One electron on the bare nuclei of C₂H₇NS (SMILES CC(N)S)

The 11 nuclei of C₂H₇NS are fixed by this idealized Z-matrix, in bohr and degrees:
C1
C2 C1 2.9
N3 C2 2.75 C1 110
S4 C2 3.4 C1 111 N3 120
H5 C1 2.05 C2 111 N3 60
H6 C1 2.05 C2 112 N3 −60
H7 C1 2.05 C2 111 N3 180
H8 C2 2.05 C1 110 H5 −60
H9 N3 1.95 C2 108 C1 65
H10 N3 1.95 C2 107 C1 175
H11 S4 2.55 C2 96 C1 60
One nonrelativistic electron in ℝ³ has H = −½Δ − Σ Zᵢ/rᵢ in atomic units. We enclose the deepest levels of this ion, C₂H₇NS⁴¹⁺.

Bounds are rounded outwards (lower ones down, upper ones up). Percentages come from the printed numbers.

Near a nucleus Z, the other 10 attract by Φ + U₁ + U₂ + …, where the multipole Uₗ has the angular mean square (Mₗrˡ)²/(2l+1), so M₁ is the field. Its 1s level should be near e = −Z²/2 − Φ. Distances are shown rounded, but all sums use them unrounded.
S4: Φ = 6/5.20 + 6/3.4 + 7/5.003 + 1/7.03 + 1/5.62 + 1/5.59 + 1/4.49 + 1/5.18 + 1/5.10 + 1/2.55 ≈ 5.821, so e ≈ −133.821. The fields, 0.52 from C2, 0.28 from N3, 0.22 from C1, 0.15 from H11 and 6 more, combine to M₁ = 1.10; M₂ = 0.213 and M₃ = 0.060.

Cutting space into disjoint balls and their exterior, with Neumann conditions, lowers every level. For a nucleus alone in a ball of radius d, the slopes of hydrogen's regular s and p solutions at Zd give floors, in units of Z²: S (d = 1) has its first two levels above −0.501×256 and −0.126×256; N (d = 0.7) has no level under −0.508×49; C (d = 0.7) has no level under −0.522×36; H (d = 0.6) has no level under −2.557. In S4's ball the others attract by at most Σ Z/(distance − 1) ≈ 6/4.20 + 6/2.4 + 7/4.003 + 1/6.03 + 1/4.62 + 1/4.59 + 1/3.49 + 1/4.18 + 1/4.10 + 1/1.55, which rounds up to 7.7. The exterior's potential is harmonic, so it is lowest on some ball's surface. For each ball, here are that attraction, the floors under its first two levels, and the floor under the potential on its surface.
ball | others | first | second | surface
C1 | 11.3 | −30.1 | – | −19.9
C2 | 14.6 | −33.4 | – | −23.2
N3 | 10.9 | −35.8 | – | −20.9
S4 | 7.7 | −136.0 | −40.0 | −23.7
H8 (the worst H) | 13.5 | −16.1 | – | −15.2
So at most one level lies under ρ = −40, set by S4's second level, and the ground energy is at least −136, against −882 for the united atom. The balls tried give no ρ a full hartree above the 1s levels of C and N, so those aren't enclosed.

With that count, Temple's lower bound lies about σ²/(−40 − e) under the energy of a trial function with variance σ². A plain 1s has σ² ≈ M₁²/Z² + 9M₂²/2Z⁴ + 45M₃²/Z⁶. The factor 1 + Σ Uₗ(1/(lZ²) + r/((l+1)Z)), over l ≤ L, cancels those multipoles and gains about 9M₁²/4Z⁴ + 15M₂²/2Z⁶ + 525M₃²/8Z⁸.
S4: σ² ≈ 1.10²/256 + 0.213²/14564 + 0.060²/372827 ≈ 0.0047, and with every remainder bounded it is at most 0.0047, costing 0.0047/93.8 = 5.0×10⁻⁵. Polarizing gains 4.2×10⁻⁵ + 2.0×10⁻⁸ + 5.5×10⁻¹¹, and leaves σ² ≤ 3.4×10⁻⁶, 2.3×10⁻⁸, 1.3×10⁻⁸ for L = 1, 2, 3.

Temple's and Ritz's bounds take 90 ms of interval arithmetic. The table has the level's enclosure without polarization, its widths before rounding as L grows, and the best enclosure.
level | near | L=0 | widths at L=1, 2, 3 | best | width/Φ
1 | S4 | [−133.820840, −133.820789] | 4×10⁻⁸, 2×10⁻¹⁰, 1×10⁻¹⁰ | [−133.820830344, −133.820830343] | 2×10⁻⁸%

To more digits S4's e is in [−133.8207891, −133.8207890], so level 1 lies between 4.12×10⁻⁵ and 4.14×10⁻⁵ below it. The balls' −136 was 1.6% too low.